Free energy of the four-state Potts antiferromagnet on the kagome lattice

The infinite kagome lattice has sites A, B and C in each cell (x,y). The bonds are A–B, A–B(−1,0), A–C, A–C(0,−1), B–C, B–C(1,−1) and their translates, where a bare letter means cell 0. Each site has one of the colours a, b, c, d, and δᵢⱼ is 1 for equal colours and 0 otherwise. The Boltzmann weight has a factor (1/6)^δᵢⱼ for each bond. Z sums these weights on a box of N sites with free boundaries. Bound p = lim (ln Z)/N, which is −βf per site.

Bounds are rounded outwards (lower ones down, upper ones up). Gaps and percentages come from the printed numbers.

The best product state found is uniform. By Gibbs–Bogoliubov, p is at least any state's entropy plus its mean log weight, here ln 4 + (1/2) ln(1/6), so p ≥ 0.4904.

Order the sites by y, then x, then letter, and write the weight as a product of one factor W per site, which depends on that site and on a few earlier ones, its shield. Summing over the last site turns its W into a number R(shield), and so on backwards, so each site multiplies Z by between min R and max R. Moving a positive factor from some sites in one W to their translates in another leaves p unchanged, and can make R more even. Each site is numbered 0, and its shield 1, 2, … is the first k of its list.
A: B(−1,0), C(0,−1), C(1,−1), C(−1,0), C(2,−1), C(−2,0), C(3,−1)
B: A, C(1,−1), C(2,−1), C(−1,0), C(3,−1), C(−2,0), C(4,−1)
C: B, A, C(−1,0), C(2,−1), C(−2,0), C(1,−1), C(3,−1)
Shield states are listed up to permuting the colours.

With nothing moved, only the sites that interact with site 0 matter.
A: W = (1/6)^(δ₀₁ + δ₀₂), so R(aa) = 1/36 + 3 = 109/36, R(ab) = 2×1/6 + 2 = 7/3.
B: W = (1/6)^(δ₀₁ + δ₀₂), so R(aa) = 1/36 + 3 = 109/36, R(ab) = 2×1/6 + 2 = 7/3.
C: W = (1/6)^(δ₀₁ + δ₀₂), so R(aa) = 1/36 + 3 = 109/36, R(ab) = 2×1/6 + 2 = 7/3.
Hence 7/3 × 7/3 × 7/3 ≤ e^(3p) ≤ 109/36 × 109/36 × 109/36, and 0.847 ≤ p ≤ 1.108.

At k = 2, move factors from 1,2 of A to 0,2 of B and 1,2 of C to 0,1 of B.
A: W = (1/6)^(δ₀₁ + δ₀₂) · (10/13)^δ₁₂, so R(aa) = 5/234 + 3×10/13 = 545/234, R(ab) = 2×1/6 + 2 = 7/3.
B: W = (1/6)^(δ₀₁ + δ₀₂) · (13/10)^(δ₀₁ + δ₀₂), so R(aa) = 0.047 + 3 = 3.047, R(ab) = 2×0.2167 + 2 ≈ 2.433.
C: W = (1/6)^(δ₀₁ + δ₀₂) · (10/13)^δ₁₂, so R(aa) = 5/234 + 3×10/13 = 545/234, R(ab) = 2×1/6 + 2 = 7/3.
Hence, rounding outwards, 545/234 × 2.433 × 545/234 ≤ e^(3p) ≤ 7/3 × 3.047 × 7/3, and 0.860 ≤ p ≤ 0.937.

At k = 3, move factors from 1,2 of A to 0,2 of B; 1,3 of A to 0,3 of B; 2,3 of A to 3,0 of C; 1,2 of B to 0,3 of A; 2,3 of B to 3,0 of C and 1,2 of C to 0,1 of B.
A: W = (1/6)^(δ₀₁ + δ₀₂) · (13/17)^δ₁₂ · (20/19)^(δ₁₃ + δ₂₃) · (21/17)^δ₀₃, so R(aaa) = 0.0291 + 3×0.8473 = 2.571, R(aab) = 0.0212 + 0.9446 + 2×0.7647 ≈ 2.495, R(aba) = R(abb) = 0.2167 + 0.1754 + 2×1.0526 ≈ 2.497, R(abc) = 2×0.167 + 1.235 + 1 = 2.569.
B: W = (1/6)^(δ₀₁ + δ₀₂) · (17/13)^δ₀₂ · (19/20)^δ₀₃ · (17/21)^δ₁₂ · (59/60)^δ₂₃ · (13/10)^δ₀₁, so R(aaa) = 0.036 + 3×0.796 = 2.424, R(aab) = 0.0382 + 0.7690 + 2×0.8095 ≈ 2.426, R(aba) = 0.206 + 0.218 + 2 = 2.424, R(abb) = 0.213 + 0.204 + 2×0.983 = 2.383, R(abc) = 0.217 + 0.218 + 0.950 + 1 = 2.385.
C: W = (1/6)^(δ₀₁ + δ₀₂) · (19/20)^δ₀₃ · (60/59)^δ₀₃ · (10/13)^δ₁₂, so R(aaa) = 0.021 + 3×0.769 = 2.328, R(aab) = 0.0214 + 0.7432 + 2×0.7692 = 2.303, R(aba) = R(abb) = 0.161 + 0.167 + 2 = 2.328, R(abc) = 2×0.16667 + 0.96610 + 1 ≈ 2.299.
Hence, rounding outwards, 2.495 × 2.383 × 2.299 ≤ e^(3p) ≤ 2.572 × 2.427 × 2.329, and 0.871 ≤ p ≤ 0.893.

Next, arbitrary moved factors are optimized for each side separately, the lower one by a local search. The upper bound is then the Markov entropy decomposition, which replaces the entropy per site by that of a site given its shield. Gaps are relative to Δ = p − 0.4904, the gain over uniformly random states, which is 0.391 at the midpoint of the best bounds.
k | shield states | p ≥ | p ≤ | gap/Δ | time
2 | 6 | 0.861 | 0.937 | 19% | 0.04 s
3 | 15 | 0.876 | 0.889 | 3.3% | 0.05 s
4 | 45 | 0.8787 | 0.8863 | 1.9% | 0.07 s
5 | 153 | 0.8802 | 0.8829 | 0.69% | 0.1 s
6 | 561 | 0.88151 | 0.88217 | 0.17% | 0.3 s
7 | 2,145 | 0.88170 | 0.88187 | 0.043% | 4 s

Adding C(1,−1) for A, C(2,−1) for B and C(−1,0) for C at k = 3 divides the gap by 5.8, while adding C(−1,0) for A, C(−1,0) for B and C(2,−1) for C at k = 4 removes 42% of it. The Bethe approximation, 0.9191, lies 9.5% of Δ above the best upper bound. At k = 6, the upper bound is 1.108 with nothing moved, no better with one-site factors, 0.88527 with pairs, 0.88226 with triples and 0.88217 with four-site factors, as with all factors.

The local distribution that attains the k = 7 upper bound has, uncertified, ⟨δᵢⱼ⟩ = 0.067, against 0.250 in the product state. With the weight (1/6)^(δᵢⱼ) changed to w^(δᵢⱼ), the bounds on p are these.
w | product state ≥ | k = 6 ≥ | k = 6 ≤
1/20 | 0.298 | 0.7802 | 0.7830
1/10 | 0.364 | 0.8254 | 0.8270
1/8 | 0.403 | 0.8470 | 0.8481
1/6 | 0.490 | 0.88151 | 0.88217
1/5 | 0.581 | 0.90796 | 0.90840
1/4 | 0.693 | 0.94596 | 0.94620
2/5 | 0.928 | 1.050175 | 1.050213